A particle in a polyomino of 14 squares

A · B · · · ·
C D E F G H I
J K L M N · ·

A to N are unit squares. Bound the lowest eigenvalue λ of the continuum −∇² in the lettered region, with ψ = 0 on its walls. Then bound the probabilities of some well-occupied squares.

Bounds, including those on probabilities, are rounded outwards (lower ones down, upper ones up). Gaps and the probabilities' ranges come from the printed bounds.

Enlarging the region lowers λ, so the enclosing 7×3 box gives λ ≥ π²(1/49 + 1/9) ≥ 1.298. Rounding it into a disc of the same area 14 also lowers it (Faber–Krahn), so λ ≥ 2.4048²π/14 ≥ 1.297. Along a wall-to-wall chord of length ℓ, the kinetic energy is at least π²/ℓ² per unit probability. Summed over the axis-parallel chords through a point, 1/ℓ² is 1/49 + 1/9 = 58/441 in C and E; 1/25 + 1/9 = 34/225 in J and L; 1/49 + 1/4 = 53/196 in D, F and G; 1/25 + 1/4 = 29/100 in K, M and N; 1/49 + 1 = 50/49 in H and I; 1/9 + 1 = 10/9 in A and B. So λ ≥ 58π²/441 ≥ 1.298.

The inscribed 5×2 rectangle CDEFGJKLMN gives λ ≤ 29π²/100 ≤ 2.863. A better trial state mixes the normalized ground states of four rectangles, each extended by zero: u₁ on CDEFGJKLMN (5×2, level 2.863), u₂ on CDEFGHI (7×1, level 10.08), u₃ on ACJ (1×3, level 10.97) and u₄ on BEL (1×3, level 10.97). Where they overlap, (∫uᵢuⱼ, ∫∇uᵢ·∇uⱼ) is (0.515, 1.38) for u₁u₂; (0.141, 0.211) for u₁u₃; (0.457, 0.682) for u₁u₄; (0.0763, 0.0991) for u₂u₃; (0.309, 0.402) for u₂u₄. These are rounded to the safe side, and ψ = 50u₁ + u₂ + u₃ + 4u₄ has ∫ψ² ≥ 2769.0246 and ∫|∇ψ|² ≤ 7789.3842, so λ ≤ 2.814.

Hersch's method gives each shared edge its own number p, and adds p∫ψ² over that edge to the energy on one side and −p∫ψ² on the other, which changes nothing in total. Each square then separates into intervals with these Robin coefficients at their ends (∞ at walls), and λ is at least the lowest square's level. The table gives each interval's two coefficients and its ground state, with rounded constants and coordinates measured within the square, and adds up the exact levels, each rounded down.

square | x ends: ground state | y ends: ground state | level ≥
A | (∞, ∞): sin(πx) | (−2.72, ∞): sinh(2.70(1−y)) | 9.869 − 7.265 = 2.604
B | (∞, ∞): sin(πx) | (−2.72, ∞): sinh(2.70(1−y)) | 9.869 − 7.265 = 2.604
C | (∞, −0.59): sin(1.06x) | (0.05, 2.72): sin(1.20(1−y) + 0.41) | 1.133 + 1.434 = 2.567
D | (0.59, −0.53): sinh(0.498x + 1.2) | (0.18, ∞): sin(1.68(1−y)) | −0.248 + 2.814 = 2.566
E | (0.53, 0.55): cos(0.995x − 0.49) | (0.14, 2.72): sin(1.25(1−y) + 0.43) | 0.989 + 1.565 = 2.554
F | (−0.55, 0.83): sinh(0.402(1−x) + 0.53) | (0.13, ∞): sin(1.65(1−y)) | −0.162 + 2.720 = 2.558
G | (−0.83, 2.7): sinh(0.479(1−x) + 0.18) | (0.17, ∞): sin(1.67(1−y)) | −0.230 + 2.795 = 2.565
H | (−2.7, 2.72): sinh(2.70(1−x) + 2.8) | (∞, ∞): sin(πy) | −7.290 + 9.869 = 2.579
I | (−2.72, ∞): sinh(2.70(1−x)) | (∞, ∞): sin(πy) | −7.265 + 9.869 = 2.604
J | (∞, −0.93): sin(0.455x) | (∞, −0.05): sin(1.54y) | 0.207 + 2.366 = 2.573
K | (0.93, −0.18): cos(0.681x − 0.94) | (∞, −0.18): sin(1.45y) | 0.463 + 2.093 = 2.556
L | (0.18, 0.22): cos(0.622x − 0.28) | (∞, −0.14): sin(1.48y) | 0.386 + 2.179 = 2.565
M | (−0.22, 0.84): cos(0.599x + 0.35) | (∞, −0.13): sin(1.48y) | 0.359 + 2.200 = 2.559
N | (−0.84, ∞): sin(0.682(1−x)) | (∞, −0.17): sin(1.45y) | 0.464 + 2.115 = 2.579

Hence λ ≥ 2.554, set by E. Subdividing tightens this. Each row below uses the optimal p on its grid for the lower bound, and Rayleigh–Ritz with piecewise biquadratic functions for the upper one. Graded parts grow as 1:3:5:… from both ends.

parts per side | numbers p | functions | lower | upper | gap/upper | time
1 | 17 | 35 | 2.561 | 2.698 | 5.1% | 9 ms
2 equal | 90 | 181 | 2.590 | 2.672 | 3.1% | 20 ms
4 equal | 404 | 809 | 2.624 | 2.664 | 1.5% | 50 ms
8 equal | 1704 | 3409 | 2.643 | 2.661 | 0.68% | 0.2 s
8 graded | 1704 | 3409 | 2.6513 | 2.6594 | 0.30% | 0.2 s
16 graded | 6992 | 13985 | 2.6567 | 2.6591 | 0.090% | 1.1 s

The certificate's 2.554 closes 92% of the gap between the chords' 1.298 and the upper bound 2.6591.

Add a potential ±v where the ground state has probability P. As a trial state it gives λ(±v) ≤ λ ± vP, so with λ ≤ 2.6591, Hersch's lower bounds on λ(+v) and λ(−v) confine P.

place | v | λ(+v) ≥ | λ(−v) ≥ | proved range of P | best trial state
E | 0.5 | 2.7675 | 2.5305 | 21.6% to 25.8% | 23.6%
L | 0.5 | 2.7415 | 2.5606 | 16.4% to 19.7% | 18.1%
D | 0.5 | 2.7142 | 2.5850 | 11.0% to 14.9% | 12.9%
F | 0.5 | 2.7123 | 2.5874 | 10.6% to 14.4% | 12.4%